Hydrogen in an octant of a ball with a harmonic potential: hypervirial bounds

In atomic units, H = −½∇² − 1/r + 0.005r² acts in the 3D continuum region r < 6, 0 < θ < π/2, 0 < φ < π/2, with ψ = 0 at r = 6 and ψ = 0 on the flat part of the boundary. Use moments of the density to locate E, the second level with the angular factor sin²θ cos θ sin 2φ, and its force on the wall at r = R = 6, meaning −∂E/∂R at fixed potential. Levels are counted within that sector.

Bounds, including intermediate ones, are rounded outwards (lower ones down, upper ones up). Gaps come from the printed numbers.

With r = 6x and e = 72E, u = r × (radial function) obeys −u″ + Qu = eu, where Q = 12/x² − 12/x + (324/25)x². Let ∫u² dx = 1 and w = u′(1)². For g(0) = 0, the commutator with g∂ + ∂g gives ⟨Dg⟩ = g(1)w, where Dg = ½g‴ + 2(e − Q)g′ − Q′g. So
  g = x: w = 2e + 12⟨1/x⟩ − (1296/25)⟨x²⟩
  g = x²: w = 4e⟨x⟩ − 24⟨1/x⟩ + 36 − (1944/25)⟨x³⟩
  g = x³: w = 6e⟨x²⟩ − 45 + 60⟨x⟩ − (2592/25)⟨x⁴⟩
  g = x⁴: w = 8e⟨x³⟩ − 60⟨x⟩ + 84⟨x²⟩ − (648/5)⟨x⁵⟩
  g = x⁵: w = 10e⟨x⁴⟩ − 66⟨x²⟩ + 108⟨x³⟩ − (3888/25)⟨x⁶⟩
  g = x⁶: w = 12e⟨x⁵⟩ − 60⟨x³⟩ + 132⟨x⁴⟩ − (4536/25)⟨x⁷⟩
  g = x⁷: w = 14e⟨x⁶⟩ − 39⟨x⁴⟩ + 156⟨x⁵⟩ − (5184/25)⟨x⁸⟩
  g = x⁸: w = 16e⟨x⁷⟩ + 180⟨x⁶⟩ − (5832/25)⟨x⁹⟩
If Dg > 0 inside and g(1) ≤ 0, the two sides have opposite signs, so no level has that e. Dg is linear in e, so checking two energies excludes all between. The windows below are placed knowing the levels, from local-energy bounds.

g = 7x − 105x² + 667x³ − 2236x⁴ + 4188x⁵ − 4380x⁶ + 2386x⁷ − 527x⁸ has g(1) = 0 and
  x·Dg = e(14x − 420x² + 4002x³ − 17888x⁴ + 41880x⁵ − 52560x⁶ + 33404x⁷ − 8432x⁸) + 2604 − 33795x + 174180x² − (11614872/25)x³ + (3616344/5)x⁴ − (18509214/25)x⁵ + (3310008/5)x⁶ − (18654444/25)x⁷ + (3973536/5)x⁸ − (12369024/25)x⁹ + (3073464/25)x¹⁰.
At e = 50 that is 2604 − 33095x + 153180x² − (6612372/25)x³ − (855656/5)x⁴ + (33840786/25)x⁵ − (9829992/5)x⁶ + (23100556/25)x⁷ + (1865536/5)x⁸ − (12369024/25)x⁹ + (3073464/25)x¹⁰, which stays above 1.6 on 0 < x < 1, coming closest near x = 0.77.
At e = 61 that is 2604 − 32941x + 148560x² − (5511822/25)x³ − (1839496/5)x⁴ + (45357786/25)x⁵ − (12720792/5)x⁶ + (32286656/25)x⁷ + (1401776/5)x⁸ − (12369024/25)x⁹ + (3073464/25)x¹⁰, which stays above 1.7 on 0 < x < 1, coming closest near x = 0.83.
This excludes 50 ≤ e ≤ 61.

g = 12x − 166x² + 960x³ − 2792x⁴ + 3724x⁵ − 6679x⁷ + 8732x⁸ − 4796x⁹ + 1005x¹⁰ has g(1) = 0 and
  x·Dg = e(24x − 664x² + 5760x³ − 22336x⁴ + 37240x⁵ − 93506x⁷ + 139712x⁸ − 86328x⁹ + 20100x¹⁰) + 4128 − 49176x + 225120x² − (12023352/25)x³ + (10377504/25)x⁴ + (804741/5)x⁵ − (3400404/5)x⁶ + (17621088/25)x⁷ − 833664x⁸ + (40352436/25)x⁹ − (50925024/25)x¹⁰ + (6215616/5)x¹¹ − (1432728/5)x¹².
At e = 66 that is 4128 − 47592x + 181296x² − (2519352/25)x³ − (26476896/25)x⁴ + (13093941/5)x⁵ − (3400404/5)x⁶ − (136663812/25)x⁷ + 8387328x⁸ − (102088764/25)x⁹ − (17760024/25)x¹⁰ + (6215616/5)x¹¹ − (1432728/5)x¹², which stays above 0.96 on 0 < x < 1, coming closest near x = 0.51.
At e = 70 that is 4128 − 47496x + 178640x² − (1943352/25)x³ − (28710496/25)x⁴ + (13838741/5)x⁵ − (3400404/5)x⁶ − (146014412/25)x⁷ + 8946176x⁸ − (110721564/25)x⁹ − (15750024/25)x¹⁰ + (6215616/5)x¹¹ − (1432728/5)x¹², which stays above 0.8 on 0 < x < 1, coming closest near x = 0.79.
This excludes 66 ≤ e ≤ 70.

Local-energy bounds show that the second level is the only one between e = 70 and 129, with the next Δ ≈ 75.9 higher. For each degree of g, linear programs extend chains of excluded windows inwards from those two values until the steps become small, each aimed part of the way to the known level and checked exactly. On what is left, any g with g(1) = 1 puts w between the extremes of Dg.
degree | new windows | e ≥ | e ≤ | gap/Δ | w ≥ | w ≤ | seconds
4 | 0 | 70 | 129 | 0.78 | – | – | 0.05
6 | 0 | 70 | 129 | 0.78 | – | – | 0.07
8 | 0 | 70 | 129 | 0.78 | – | – | 0.1
10 | 4 | 80 | 129 | 0.65 | – | – | 0.2
12 | 15 | 88 | 101 | 0.17 | 179 | 204 | 0.7
14 | 12 | 90.2 | 91.7 | 0.020 | 182.9 | 185.8 | 0.8
16 | 12 | 90.99 | 91.16 | 0.0022 | 184.37 | 184.72 | 0.9
The best of these give 1.2637 ≤ E ≤ 1.2662, and the force w/(2R³) = w/432 lies between 0.42678 and 0.42760.

The eigenfunction has e ≈ 91.1, ⟨1/x⟩ ≈ 1.914, ⟨x⟩ ≈ 0.5954 and ⟨x²⟩ ≈ 0.3969 (uncertified), so the first relation reads w ≈ 182.2 + 23.0 − 20.6 ≈ 185.